One electron in SO₂³¹⁺, with neighbouring nuclei 0.5 bohr apart

Nuclei of charges 16, 8 and 8 are fixed with the last two 0.5 bohr from the first, at 120°. In atomic units and in the continuum, an electron has h = −∇²/2 − Σ Zₖ/rₖ. Bound its lowest level E.

Final and intermediate bounds are rounded outwards (lower ones down, upper ones up), with their coefficients rounded in the safe direction and distances between nuclei down. Gaps come from the printed bounds.

1. The united atom. With kinetic shares 1/2, 1/4, 1/4, h is an average of atoms of charge 32, so E ≥ −32²/2 = −512.

2. A ball around each nucleus. For any vector field F, −∇² ≥ div F − F². Take F outward, of size Z(1 − x²) with x = r/a, in disjoint balls of radius a, and zero outside. In a ball that leaves the potential −W, with W ≤ Z²(1 − x²)²/2 + 2Zx/a + Σ Zₖ/(dₖ − ax), summed over the other nuclei at distances dₖ. That sum is convex, so it lies below its chord. The resulting quartic is convex for x ≥ 0.6, and below that x² − x⁴/2 ≥ 0.82x². Outside the balls the attraction is harmonic, so it peaks on a surface, where it's below W. Hence E ≥ −max W.
Nucleus 1, a = 0.3: the chord runs from 16/0.5 = 32 to 16/0.2 = 80, so
W ≤ 160 + 154.7x − 256x² + 128x⁴ ≤ max(160 + 154.7²/(4·209.92), 186.7) ≤ 188.6.
Nuclei 2 and 3, a = 0.2: the chord runs from 16/0.5 + 8/0.866 ≤ 41.24 to 16/0.3 + 8/0.666 ≤ 65.35, so
W ≤ 73.24 + 104.2x − 64x² + 32x⁴ ≤ max(73.24 + 0.6·104.2 − 0.36·52.48, 145.44) ≤ 145.5.
So E ≥ −188.6.

3. A trial state. Put e^(−s) at nucleus 1, with s = 16r. Its kinetic energy is (1/2)·16², and its potential is 16·v(s), with v = 1/s − (1/s + 1)e^(−2s).
Charge 16 at the centre: v = 1.
Charge 16 at distance 0.5: s = 8 and v ≥ 0.12499.
So E ≤ (1/2)·16² − 16·(16 + 16·0.12499) ≤ −159.9.

Result: −188.6 ≤ E ≤ −159.9. Relative to the trial state's total binding, 159.9, the gaps are 220% (united atom) and 17.9% (balls). The nuclei repel by 256/0.5 + 64/(0.5√3) ≥ 585.9, so the total is at least 397.3, above the −128 of separated nuclei.

Second case. Nuclei of charges 16, 8 and 8 are fixed with the last two 0.8 bohr from the first, at 120°.

1. The united atom. As in the last case.

2. A ball around each nucleus.
Nucleus 1, a = 0.48: the chord runs from 16/0.8 = 20 to 16/0.32 = 50, so
W ≤ 148 + 96.67x − 256x² + 128x⁴ ≤ max(148 + 96.67²/(4·209.92), 116.67) ≤ 159.2.
Nuclei 2 and 3, a = 0.32: the chord runs from 16/0.8 + 8/1.385 ≤ 25.78 to 16/0.48 + 8/1.065 ≤ 40.85, so
W ≤ 57.78 + 65.07x − 64x² + 32x⁴ ≤ max(57.78 + 0.6·65.07 − 0.36·52.48, 90.85) ≤ 90.9.
So E ≥ −159.2.

3. A trial state. Put e^(−s) at nucleus 1, with s = 16r. Its kinetic energy is (1/2)·16², and its potential is 16·v(s), with v = 1/s − (1/s + 1)e^(−2s).
Charge 16 at the centre: v = 1.
Charge 16 at distance 0.8: s = 12.8 and v ≥ 0.078124.
So E ≤ (1/2)·16² − 16·(16 + 16·0.078124) ≤ −147.9.

Result: −159.2 ≤ E ≤ −147.9. Relative to the trial state's total binding, 147.9, the gaps are 246% (united atom) and 7.6% (balls). The nuclei repel by 256/0.8 + 64/(0.8√3) ≥ 366.1, so the total is at least 206.9, above the −128 of separated nuclei.

Third case. Nuclei of charges 16, 8 and 8 are fixed with the last two 3 bohr from the first, at 120°.

1. The united atom. As in the last case.

2. A ball around each nucleus.
Nucleus 1, a = 1.5: the chord runs from 16/3 ≤ 5.334 to 16/1.5 ≤ 10.67, so
W ≤ 133.334 + 26.67x − 256x² + 128x⁴ ≤ max(133.334 + 26.67²/(4·209.92), 32.004) ≤ 134.2.
Nuclei 2 and 3, a = 1.5: the chord runs from 16/3 + 8/5.196 ≤ 6.873 to 16/1.5 + 8/3.696 ≤ 12.84, so
W ≤ 38.873 + 16.64x − 64x² + 32x⁴ ≤ max(38.873 + 16.64²/(4·52.48), 23.513) ≤ 40.2.
So E ≥ −134.2.

3. A trial state. Put e^(−s) at nucleus 1, with s = 16r. Its kinetic energy is (1/2)·16², and its potential is 16·v(s), with v = 1/s − (1/s + 1)e^(−2s).
Charge 16 at the centre: v = 1.
Charge 16 at distance 3: s = 48 and v ≥ 0.020833.
So E ≤ (1/2)·16² − 16·(16 + 16·0.020833) ≤ −133.3.

Result: −134.2 ≤ E ≤ −133.3. Relative to the trial state's total binding, 133.3, the gaps are 284% (united atom) and 0.68% (balls). The nuclei repel by 256/3 + 64/(3√3) ≥ 97.6, so the total is at least −36.6, above the −128 of separated nuclei.